Rydberg blockade on a king's graph with vacancies (9 atoms), at detuning Δ = 0

9 atoms sit on a square grid of spacing 1 (dots are empty):
  .  1  2  3
  .  4  5  6
  7  8  9  .
A radius of 1.6 blockades 19 pairs: 1–2, 1–4, 1–5, 2–3, 2–4, 2–5, 2–6, 3–5, 3–6, 4–5, 4–7, 4–8, 4–9, 5–6, 5–8, 5–9, 6–9, 7–8, 8–9. No such pair may be doubly excited. In units of half the Rabi frequency, H = −Σ σˣᵢ − Δk on the allowed configurations, where k counts excited atoms and Δ = 0. Bound the lowest energy E₀.

Bounds, including those on Hψ/ψ, ⟨k⟩ and the cliques' levels, are rounded outwards (lower ones down, upper ones up). Widths come from the printed bounds.

Keeping the blockade only inside the cliques {1}, {2,3,5,6}, {4,8,9}, {7} enlarges the space, which can only lower the energy. Each clique is then a superatom whose drive grows as √size, with lowest level −√4 = −2, −√3 > −1.733 and −√1 = −1, so E₀ ≥ −2 − 1.733 − 2×1 = −5.733.

Off-diagonal elements are ≤ 0, so E₀ ≥ min Hψ/ψ for any ψ > 0 (Barta). The N(k) configurations with k excitations leave at most F(k) atoms free to be excited. Take ψ = 0.67ᵏ. Then Hψ/ψ (last column) is lowest for an excited set that leaves the most free:
k | N | such a set | its free atoms | F | −k/0.67 − 0.67F ≥
0 | 1 | {} | {1…9} | 9 | −6.03
1 | 9 | {7} | {1,2,3,5,6,9} | 6 | −5.52
2 | 17 | {1,3} | {7,8,9} | 3 | −5
3 | 8 | {1,3,7} | {9} | 1 | −5.15
4 | 1 | {1,3,7,9} | {} | 0 | −5.98
So this ψ gives E₀ ≥ −6.03. From above, ψ = 0.55ᵏ weights the rows by N×0.3025ᵏ ≈ 1, 2.72, 1.56, 0.221, 0.00837. The unrounded weights give ⟨k⟩ ≥ 1.1858, so E₀ ≤ −(2/0.55)⟨k⟩ ≤ −4.31.

Now let ψ be any function of k. Barta gives E₀ ≥ −5.31 if every ratio r(k) = ψ(k+1)/ψ(k) has F(k)r(k) ≤ 5.31 − k/r(k−1). Rounding each down:
  r(0) = 5.31/9 → 0.59
  r(1) = (5.31 − 1/0.59)/6 → 0.602
  r(2) = (5.31 − 2/0.602)/3 → 0.662
  r(3) = (5.31 − 3/0.662)/1 → 0.778
and finally 5.31 − 4/0.778 ≈ 0.17 ≥ 0. This is a tridiagonal eigenproblem with squared off-diagonals (k+1)F(k) = 9, 12, 9, 4. Rayleigh's upper bound replaces F(k) by its mean (k+1)N(k+1)/N(k), giving 9, 2²×17/9 ≈ 7.56, 3²×8/17 ≈ 4.24, 4²×1/8 ≈ 2.00.

Or each excited atom brings its own factor:
atoms | neighbours | factor | true occupation ≈
7 | 7: {4,8} | 0.83 | 0.34
1 | 1: {2,4,5} | 0.84 | 0.35
3 | 3: {2,5,6} | 0.69 | 0.28
6 | 6: {2,3,5,9} | 0.56 | 0.09
8 | 8: {4,5,7,9} | 0.47 | 0.09
9 | 9: {4,5,6,8} | 0.79 | 0.25
2 | 2: {1,3,4,5,6} | 0.38 | 0.06
4 | 4: {1,2,5,7,8,9} | 0.3 | 0.02
5 | 5: {1,2,3,4,6,8,9} | 0.26 | 0.02
Of the 36 configurations, none is worse than the first of these three:
  none excited, all free: −0.84 − 0.38 − 0.69 − 0.3 − 0.26 − 0.56 − 0.83 − 0.47 − 0.79 ≥ −5.120
  {4,6} excited, none free: −1/0.3 − 1/0.56 ≥ −5.120
  {1,3,7,9} excited, none free: −1/0.84 − 1/0.69 − 1/0.83 − 1/0.79 ≥ −5.111
So E₀ ≥ −5.120, against −6.03 with one factor.

Barta's and Rayleigh's bounds, each optimized separately, with parameters counted after symmetry and widths relative to the 4.5721 that driving provably gains:
  ψ(k), from the two tridiagonal eigenvalues (4 parameters): [−5.3043, −4.3648], 21%
  a factor per excited atom (9 parameters): [−5.1123, −4.5565], 12%
  × a function of k (12 parameters): [−4.7451, −4.5660], 3.9%
  × a factor per free atom (18 parameters): [−4.6045, −4.5715], 0.72%
  × pair factors at distance 2 in the blockade graph (29 parameters): [−4.5802, −4.5720], 0.18%
  eigenvector (all 36 configurations): [−4.5722, −4.5721]

Eigenvectors also give E₀ ≥ −4.2202 at Δ = −0.25 and −4.9792 at 0.25. By concavity in Δ, the ground state's ⟨k⟩ lies between 4(4.5721 − 4.2202) = 1.4076 and 4(4.9792 − 4.5721) = 1.6284.